⁹¹Mo in the p1/2–g9/2 shell model with a contact force, spin 5/2

⁹¹Mo is modelled as four protons and eleven neutrons outside an inert ⁷⁶Sr core, in the finite basis of the orbits 1p1/2 and 0g9/2 at ε = 0 and 0.9 MeV. They interact only through the contact force −C b³ δ(r₁ − r₂), for oscillator orbitals of length b, with C = 100 MeV for pairs of isospin 0 and 60 MeV for isospin 1. Bound E, the lowest of the 36 levels with spin I = 5/2 and either parity.

Bounds are rounded outwards (lower ones down, upper ones up). Gaps come from the printed numbers.

Diagonal elements of the interaction V, in MeV:
p1/2–p1/2, J = 0, 1: −1.08, −1.80
p1/2–g9/2, J = 4, 5: −1.27, −0.69 (T = 0) and 0, −0.35 (T = 1)
g9/2–g9/2, J = 0…9: −2.87, −2.47, −0.70, −1.07, −0.36, −0.87, −0.21, −0.96, −0.12, −1.74
Between J = 0 pairs in p1/2, g9/2, V ≈ [−1.08, −0.85; −0.85, −2.87].

Average over all determinants of protons (p1/2)² (g9/2)², neutrons (p1/2)² (g9/2)⁹. Pair counts times means of the unrounded V, isospin 0 then 1, are 3·(−1.801) + 3·(−1.080) for p1/2–p1/2, 11·(−0.955) + 33·(−0.191) for p1/2–g9/2 and 9.9·(−1.305) + 45.1·(−0.319) for g9/2–g9/2. With Σε = 9.9, this centroid, taken without regard to spin, is −42.86.

H is the sum over 105 pairs of V + (ε₁ + ε₂)/14, whose lowest eigenvalues, with their (J, T), are at least −3.104 (0⁺, 1), −2.859 (1⁺, 0), −1.608 (9⁺, 0) and −1.279 (1⁺, 0). So E ≥ 105·(−3.104) ≥ −325.92. By Sasaki's bound one pair state holds at most (15 − 1)/2 = 7 pairs, so filling the multiplets gives E ≥ 21·(−3.104) + 21·(−2.859) + 63·(−1.608) ≥ −226.53.

Minimizing ⟨H⟩ over two-body density matrices that obey necessary conditions gives a lower bound. Coupled to good angular momentum, the matrix has 18 entries, with ⟨I²⟩ = 35/4 (which fixes the spin only on average) and ⟨T²⟩ ≥ 63/4. D, Q and G require ⟨O†O⟩ ≥ 0 for O = aa, a†a† and a†a, and T1 and T2 require ⟨O†O + OO†⟩ ≥ 0 for a†a†a† and a†a†a, in blocks labelled by the rank, parity and isospin of O. Where a row's optimum clearly violates a block not yet imposed, one is named. The last row gives up isospin averaging, to fix exactly Z = 4 valence protons.
conditions | blocks, largest size | E ≥ | gap | violated eigenvalue | time
D | 14, 2 | −221.60 | 9830% | G(1⁺, 0): −28 | 10 ms
DQ | 28, 2 | −96.37 | 2873% | G(1⁺, 0): −3.5 | 20 ms
DG | 38, 2 | −54.67 | 556% | Q(1⁺, 0): −0.16 | 30 ms
DQG | 52, 2 | −52.20 | 419% | T2(3/2⁻, 1/2): −0.16 | 40 ms
+T1 | 93, 5 | −52.20 | 419% | T2(3/2⁻, 1/2): −0.16 | 80 ms
+T2 | 140, 16 | −49.41 | 264% | – | 0.2 s
+sharp Z | 156, 32 | −47.43 | 154% | – | 0.3 s
From above, diagonalization in the better parity sector (202 states, 0.2 s) gives −44.66. So −47.43 ≤ E ≤ −44.66 MeV, with the lower bound from the +sharp Z row, whose own certificate isn't printed. Gaps to that upper bound are shares of 1.80 MeV, the trial state's gain below the centroid.

In the trial state, the DQG certificate's squares make up its gap of 7.54 MeV (G 53%, Q 47%). Of its 24 G blocks, these matter most. Listed, from unrounded values, are the lowest eigenvalue at the DQ optimum, the MeV lost if the block is dropped, its squares' value in the trial state, and the main transitions in its leading square.
block | eigenvalue | loss | value | transitions
(1⁺, 0) | −3.50 | 1.8 | 0.08 | 59% g9/2→g9/2, 41% p1/2→p1/2
(5⁻, 0) | −1.77 | 1.6 | 0.63 | 52% p1/2→g9/2, 48% g9/2→p1/2
(3⁺, 0) | −1.28 | 1.3 | 0.29 | 100% g9/2→g9/2
(9⁺, 0) | −0.85 | 0.47 | 0.89 | 100% g9/2→g9/2
(5⁺, 0) | −1.11 | 0.32 | 1.93 | 100% g9/2→g9/2
(0⁺, 1) | 0.68 | 0.042 | 0.17 | 84% p1/2→p1/2, 16% g9/2→g9/2

The orbits' occupations (uncertified), and the number of pairs in the fullest J = 0 isotriplet:
optimum | p1/2 | g9/2 | pairs
DQ | 2.00 | 13.00 | 20.56
DQG | 2.46 | 12.54 | 3.01
+T1 | 2.46 | 12.54 | 3.01
+T2 | 2.87 | 12.13 | 2.94
diagonalization | 2.76 | 12.24 | 2.02

The lowest level of each of these spins, with the same H, has these two lower bounds and upper bound:
I | DQG | +T2, proton number fixed exactly | E ≤
1/2 | −52.23 | −47.06 | −46.77
3/2 | −52.22 | −47.28 | −44.68
5/2 | −52.20 | −47.43 | −44.66
7/2 | −52.16 | −47.54 | −44.79
9/2 | −52.12 | −47.58 | −47.07
11/2 | −52.07 | −47.54 | −44.88
13/2 | −52.01 | −47.42 | −44.83
These figures can't order I = 3/2, 5/2, 7/2, 11/2 or 13/2 against I = 9/2. Above the I = 9/2 level, I = 1/2 lies at 0.01 to 0.81 MeV. A mixture of the I = 1/2 and 9/2 trial states has the same ⟨I²⟩ as I = 5/2 and an energy of at most −46.87, so no further positivity condition could lift that spin's bound above that energy.